Choosing moments to bound the energy of a nine-site piece of the triangular lattice in the Hubbard model

The sites, with one orbital each, lie on a triangular grid:

   1   2   3
 4   5   6   7
   8       9

The 15 nearest-neighbour bonds are 1–2–3, 4–5–6–7, 1–4, 1–5, 2–5, 2–6, 3–6, 3–7, 4–8, 5–8, 6–9 and 7–9. The Hamiltonian is H = −t Σ hᵢⱼ + U Σ nᵢ↑nᵢ↓, where hᵢⱼ = Σσ (c†ᵢσ cⱼσ + h.c.) hops along a bond. Here t = −1 and U = 2, so energies are in units of |t|.

E₀ is the lowest energy of this finite lattice model with eight electrons. Which of nine families of constraints raise a lower bound on it most cheaply?

Bounds are rounded outwards (lower ones down, upper ones up). Unless stated otherwise, gaps and percentages come from the printed numbers.

The one-electron levels are −2, −1.906, −1.303, −1.195, −0.312, 0, 0.774, 2.303 and 3.639, so eight free electrons close a shell below a gap of 0.883, at a total of −12.81. With the interaction, the best determinant found gives E₀ ≤ −9.1587, and a Lanczos vector of spin 0 over 15,876 determinants gives E₀ ≤ −9.6768. Their difference, 0.5181, serves as the correlation energy.

A ground state makes the matrix ⟨A†B⟩ positive semidefinite for A, B in any list of operators, and has ⟨A†(Σnᵢ − 8)⟩ = 0, so the least ⟨H⟩ under these conditions is a lower bound. The first list has 1, cᵢσ, nᵢ, nᵢ↑nᵢ↓, cᵢ↑cᵢ↓, the spins Sᵢ and their adjoints. Averaging over spin rotations and the symmetry (1↔3, 4↔7, 5↔6, 8↔9) leaves 146 unknown moments, and the bound is −12.7633. No state has the optimal moments found. They make site 5 empty, single and double with probabilities p₀ = 0.000, p₁ = 1.000 and p₂ = 0.000, for which Cauchy–Schwarz limits √(⟨h₁₅⟩² + ⟨h₂₅⟩² + ⟨h₄₅⟩² + ⟨h₅₆⟩² + ⟨h₅₈⟩²) to √(8p₁)(√p₀ + √p₂) = 0.00, yet they have √(0.332² + 0.844² + 0.485² + 1.014² + 1.053²) = 1.79.

At site 1 the equations of motion are
  [c₁↑, H] = c₂↑ + c₄↑ + c₅↑ + 2n₁↓c₁↑,
  [n₁↓c₁↑, H] = 2n₁↓c₁↑ + (n₁↓c₂↑ − S⁻₁c₂↓ + c†₂↓c₁↑c₁↓) + (n₁↓c₄↑ − S⁻₁c₄↓ + c†₄↓c₁↑c₁↓) + (n₁↓c₅↑ − S⁻₁c₅↓ + c†₅↓c₁↑c₁↓).
They suggest some of these nine candidates, each taken together with adjoints, spin-rotated images and i ↔ j:
- Hubbard operators: nᵢ↓cᵢ↑ on the 9 sites
- bond hops: c†ᵢσ cⱼσ′ on the 15 bonds
- spin-dressed electrons: Sᶻᵢcⱼ↑ + S⁻ᵢcⱼ↓ on the 15 bonds
- charge-dressed electrons: nᵢcⱼ↑ on the 15 bonds
- spin twists: Sᵢ×Sⱼ on the 15 bonds
- distant charge dressings: nᵢcₖ↑ on the 13 pairs i, k two bonds apart
- distant pair dressings: c†ₖ↓cᵢ↑cᵢ↓ on the 13 pairs i, k two bonds apart
- two-site density matrices: ρ ⪰ 0 on the 15 bonds
- stationarity conditions: ⟨[H, A†B]⟩ = 0, true of any eigenstate, for A and B of the form cᵢ↑ or nᵢ↓cᵢ↑

Each round tries every candidate left. The table gives the share of the remaining gap that it closes, and in brackets the moments that it adds. Of those that close at least 2% and a third of the round's largest share, the best per added moment is kept. A row ends when its family is kept. We stop after six rounds. Figures for sets whose bounds aren't printed use unrounded values.

candidate | round 1 | round 2 | round 3 | round 4 | round 5 | round 6
Hubbard operators | 83% (56)
bond hops | 76% (349) | 9% (334) | 5% (283) | 1% (243) | 4% (229) | 1% (199)
spin-dressed electrons | 0% (326) | 61% (387)
charge-dressed electrons | 39% (313) | 17% (374) | 31% (620)
spin twists | 0% (56) | 0% (56) | <0.1% (56) | 0% (56) | 0% (56) | 0% (56)
distant charge dressings | 9% (257) | 7% (322) | 6% (613) | 10% (603) | 14% (728)
distant pair dressings | 14% (242) | 4% (320) | 7% (574) | 14% (833)
two-site density matrices | 23% (23) | 0.2% (0) | 0.2% (0) | 0% (0) | 0.2% (0) | 0.2% (0)
stationarity conditions | 0% (68) | 1% (51) | 1% (51) | 1% (51) | 3% (38) | 2% (37)

round | added | moments | largest block | seconds for the kept set | E₀ ≥ | gap/correlation energy
1 | Hubbard operators | 202 | 10 | 0.06 | −10.1864 | 98%
2 | spin-dressed electrons | 589 | 25 | 0.5 | −9.8771 | 39%
3 | charge-dressed electrons | 1209 | 40 | 2.9 | −9.8159 | 27%
4 | distant pair dressings | 2042 | 53 | 4.8 | −9.7965 | 23%
5 | distant charge dressings | 2770 | 64 | 12 | −9.7799 | 20%
6 | stationarity conditions | 2807 | 64 | 18 | −9.7774 | 19%

The spin-dressed electrons work together with the Hubbard operators: they raise the bound by under 0.001 in round 1, but by 0.3093 in round 2. Once the Hubbard operators are in, the gain from bond hops falls from 2.361 to 0.044. Leaving one family out of the final set multiplies its gap by 4.7 (Hubbard operators), 3.1 (spin-dressed electrons), 1.63 (charge-dressed electrons), 1.24 (distant pair dressings), 1.16 (distant charge dressings) and 1.02 (stationarity conditions).

Here are some uncertified moments of the optima found, beside the symmetry-averaged trial state's. Spin correlations are left out where the energy needn't fix them yet.

moment | round 1 | round 2 | round 6 | trial state
⟨n₁⟩ | 0.817 | 0.780 | 0.768 | 0.760
⟨n₂⟩ | 0.919 | 0.958 | 0.969 | 0.982
⟨n₄⟩ | 0.890 | 0.914 | 0.911 | 0.911
⟨n₅⟩ | 0.988 | 1.013 | 1.024 | 1.035
⟨n₈⟩ | 0.845 | 0.814 | 0.812 | 0.803
⟨n₁↑n₁↓⟩ | 0.066 | 0.080 | 0.083 | 0.088
⟨n₂↑n₂↓⟩ | 0.134 | 0.168 | 0.183 | 0.197
⟨n₄↑n₄↓⟩ | 0.091 | 0.129 | 0.134 | 0.146
⟨n₅↑n₅↓⟩ | 0.145 | 0.196 | 0.208 | 0.222
⟨n₈↑n₈↓⟩ | 0.062 | 0.077 | 0.085 | 0.095
⟨h₁₂⟩ | −0.885 | −0.866 | −0.857 | −0.835
⟨h₁₄⟩ | −1.025 | −1.131 | −1.146 | −1.180
⟨h₁₅⟩ | −0.446 | −0.391 | −0.367 | −0.354
⟨h₂₅⟩ | −0.695 | −0.754 | −0.784 | −0.818
⟨h₄₅⟩ | −0.520 | −0.510 | −0.504 | −0.495
⟨S₁·S₂⟩ | – | −0.102 | −0.091 | −0.081
⟨S₁·S₄⟩ | – | −0.201 | −0.197 | −0.197
⟨S₁·S₅⟩ | – | −0.011 | −0.003 | 0.001
⟨S₂·S₅⟩ | – | −0.068 | −0.073 | −0.077

The mean occupations per one-electron orbital, each rounded on its own, are:

level | round 1 | round 2 | round 6 | trial state
−2.000 | 1.932 | 1.959 | 1.949 | 1.951
−1.906 | 1.924 | 1.954 | 1.946 | 1.948
−1.303 | 1.753 | 1.871 | 1.883 | 1.913
−1.195 | 1.721 | 1.820 | 1.873 | 1.923
−0.312 | 0.340 | 0.165 | 0.142 | 0.099
0.000 | 0.274 | 0.134 | 0.116 | 0.074
0.774 | 0.043 | 0.053 | 0.047 | 0.047
2.303 | 0.012 | 0.027 | 0.026 | 0.028
3.639 | 0.001 | 0.017 | 0.018 | 0.018

With the multipliers checked in interval arithmetic, the families kept give −9.7774 ≤ E₀ ≤ −9.6768. For other values of U, here is the bracket with the first list and Hubbard operators, and the share of it that one more family closes.

U | −8 | −2 | 1 | 4 | 8 | 16
E₀ ≤ | −36.014 | −17.092 | −11.106 | −7.591 | −5.645 | −4.448
E₀ ≥ | −37.330 | −17.542 | −11.252 | −8.959 | −7.868 | −7.095
bond hops | 7% | 5% | 1% | 14% | 14% | 7%
spin-dressed electrons | 15% | 33% | 59% | 60% | 63% | 67%
charge-dressed electrons | 56% | 39% | 21% | 16% | 23% | 37%
spin twists | 0% | 0% | 0% | 0% | 0% | 0%
distant charge dressings | 7% | 11% | 9% | 4% | 3% | 6%
distant pair dressings | 3% | 7% | 5% | 3% | 2% | 1%
two-site density matrices | 3% | 0% | 0% | 8% | 25% | 47%
stationarity conditions | 1% | 0.4% | 1% | 2% | 1% | 1%